Casimir bounds for a Heisenberg magnet on a graph of eleven sites and eleven bonds

Site i has spin sᵢ and spin vector Sᵢ (ħ = 1). Enclose the lowest eigenvalue E₀ of
  (a) H = 3S₁·S₂ + S₂·S₃ + 3S₃·S₄ + 3S₃·S₅ + 4S₄·S₆ + 4S₄·S₇ + 4S₅·S₈ + 4S₅·S₉ + 3S₇·S₁₀ + 3S₉·S₁₀ + 3S₁₀·S₁₁, with all spins 1/2
  (b) H = 3S₁·S₂ + 4S₂·S₃ + S₃·S₄ + S₃·S₅ + 3S₄·S₆ + S₄·S₇ + 3S₅·S₈ + S₅·S₉ + 3S₇·S₁₀ + 3S₉·S₁₀ + 3S₁₀·S₁₁, with all spins 1/2
  (c) H = S₁·S₂ + 5S₂·S₃ + 2S₃·S₄ + 2S₃·S₅ + 2S₄·S₆ + 5S₄·S₇ + 2S₅·S₈ + 5S₅·S₉ + S₇·S₁₀ + S₉·S₁₀ + S₁₀·S₁₁, with spin 1 on sites 1, 2, 3, 7 and 9; 2 on sites 4, 5 and 11; 3/2 on sites 6, 8 and 10

Bounds are rounded outwards (lower ones down, upper ones up). Percentages come from the rounded numbers as printed.

(a) Giving each term its own lowest eigenvalue, E₀ ≥ −105/4. Larger blocks can do better, and the addition of angular momenta solves some of them.

If the spins of two groups of sites add up to p ≥ q, the scalar product of their spin vectors is at least −q(p + 1). Allowing stars (a site with some of its neighbours), write H as the sum of the left sides in
  2S₁·S₂ ≥ −2·(1/2)·(3/2) = −3/2
  S₂·(S₁ + S₃) ≥ −(1/2)·2 = −1
  S₄·(S₆ + S₇) ≥ −1
  3S₄·(S₃ + S₆ + S₇) ≥ −3·(1/2)·(5/2) = −15/4
  S₅·(S₈ + S₉) ≥ −1
  3S₅·(S₃ + S₈ + S₉) ≥ −15/4
  3S₁₀·(S₇ + S₉ + S₁₁) ≥ −15/4
The shared terms add up: 2 + 1 = 3 for S₁·S₂; 1 + 3 = 4 for S₄·S₆, S₄·S₇, S₅·S₈, S₅·S₉. So E₀ ≥ −63/4 = −15.75.

For an upper bound, take the state with
  S₁₀ and S₉ + S₁₁ (spin 1) coupled to spin 1/2 up, with scalar product −1 and ⟨S₉ᶻ⟩ = ⟨S₁₁ᶻ⟩ = 1/3, ⟨S₁₀ᶻ⟩ = −1/6
  S₃ + S₈ (spin 1) and S₅ coupled to spin 1/2 up, with scalar product −1 and ⟨S₃ᶻ⟩ = ⟨S₈ᶻ⟩ = 1/3, ⟨S₅ᶻ⟩ = −1/6
  S₆ + S₇ (spin 1) and S₄ coupled to spin 1/2 up, with scalar product −1 and ⟨S₄ᶻ⟩ = −1/6, ⟨S₆ᶻ⟩ = ⟨S₇ᶻ⟩ = 1/3
  the singlet S₁·S₂ = −3/4
In a group of sites at its largest spin p, Sᵢ acts as sᵢ/p times the group's spin, and an inner bond gives sᵢsⱼ. The moments follow from a rule: if spins p and q are coupled to total spin S with Sᶻ = S, the first has the mean z component [S(S+1) + p(p+1) − q(q+1)]/(2S + 2). A bond between separate factors of the state gives ⟨Sᵢᶻ⟩⟨Sⱼᶻ⟩. This gives ⟨H⟩ = 3·(−3/4) + 3·(1/3)·(−1/6) + 3·(−1/2) + 4·(−1/2) + 4·(−1/2) + 4·(−1/2) + 4·(−1/6)·(1/3) + 3·(1/3)·(−1/6) + 3·(−1/2) + 3·(−1/2) = −479/36 ≤ −13.3055.

Hence −15.75 ≤ E₀ ≤ −13.3055, a gap of 18% of the trial energy's depth below the spectrum's mean (at 0). Numerically (uncertified) E₀ ≈ −14.8547, so the upper bound has 63% of the slack.

(b) Term by term, E₀ ≥ −39/2.

Allowing stars, write H as the sum of the left sides in
  S₂·S₃ ≥ −(1/2)·(3/2) = −3/4
  2S₄·S₆ ≥ −3/2
  2S₅·S₈ ≥ −3/2
  3S₂·(S₁ + S₃) ≥ −3·(1/2)·2 = −3
  S₄·(S₃ + S₆ + S₇) ≥ −(1/2)·(5/2) = −5/4
  S₅·(S₃ + S₈ + S₉) ≥ −5/4
  3S₁₀·(S₇ + S₉ + S₁₁) ≥ −15/4
Here 1 + 3 = 4 for S₂·S₃; 2 + 1 = 3 for S₄·S₆, S₅·S₈. So E₀ ≥ −13.

For an upper bound, take the state with
  S₂ and S₁ + S₃ (spin 1) coupled to spin 1/2 up, with scalar product −1 and ⟨S₁ᶻ⟩ = ⟨S₃ᶻ⟩ = 1/3, ⟨S₂ᶻ⟩ = −1/6
  S₇ + S₉ + S₁₁ (spin 3/2) and S₁₀ coupled to spin 1 up, with scalar product −5/4 and ⟨S₇ᶻ⟩ = ⟨S₉ᶻ⟩ = ⟨S₁₁ᶻ⟩ = 5/12, ⟨S₁₀ᶻ⟩ = −1/4
  the singlets S₄·S₆ = S₅·S₈ = −3/4
This gives ⟨H⟩ = 3·(−1/2) + 4·(−1/2) + 3·(−3/4) + 3·(−3/4) + 3·(−5/12) + 3·(−5/12) + 3·(−5/12) = −47/4 = −11.75.

Hence −13 ≤ E₀ ≤ −11.75, a gap of 11% of the trial energy's depth below the spectrum's mean (at 0). Numerically E₀ ≈ −12.0271, so the lower bound has 78% of the slack.

(c) Term by term, E₀ ≥ −163/2.

Allowing stars, write H as the sum of the left sides in
  4S₂·S₃ ≥ −4·1·2 = −8
  3S₄·S₇ ≥ −3·1·3 = −9
  3S₅·S₉ ≥ −9
  S₂·(S₁ + S₃) ≥ −1·3 = −3
  2S₄·(S₃ + S₆ + S₇) ≥ −2·2·(9/2) = −18
  2S₅·(S₃ + S₈ + S₉) ≥ −18
  S₁₀·(S₇ + S₉ + S₁₁) ≥ −(3/2)·5 = −15/2
Here 4 + 1 = 5 for S₂·S₃; 3 + 2 = 5 for S₄·S₇, S₅·S₉. So E₀ ≥ −145/2 = −72.5.

For an upper bound, take the state with
  S₁₁ and S₁₀ coupled to spin 1/2 up, with scalar product −9/2 and ⟨S₁₀ᶻ⟩ = −1/2, ⟨S₁₁ᶻ⟩ = 1
  S₂ and S₁ + S₃ (spin 2) coupled to spin 1 up, with scalar product −3 and ⟨S₁ᶻ⟩ = ⟨S₃ᶻ⟩ = 3/4, ⟨S₂ᶻ⟩ = −1/2
  S₅ and S₈ + S₉ (spin 5/2) coupled to spin 1/2 up, with scalar product −7 and ⟨S₅ᶻ⟩ = −2/3, ⟨S₈ᶻ⟩ = 7/10, ⟨S₉ᶻ⟩ = 7/15
  S₆ + S₇ (spin 5/2) and S₄ coupled to spin 1/2 up, with scalar product −7 and ⟨S₄ᶻ⟩ = −2/3, ⟨S₆ᶻ⟩ = 7/10, ⟨S₇ᶻ⟩ = 7/15
This gives ⟨H⟩ = −3/2 + 5·(−3/2) + 2·(3/4)·(−2/3) + 2·(3/4)·(−2/3) + 2·(−21/5) + 5·(−14/5) + 2·(−21/5) + 5·(−14/5) + (7/15)·(−1/2) + (7/15)·(−1/2) − 9/2 = −1823/30 ≤ −60.7666.

Hence −72.5 ≤ E₀ ≤ −60.7666, a gap of 19% of the trial energy's depth below the spectrum's mean (at 0).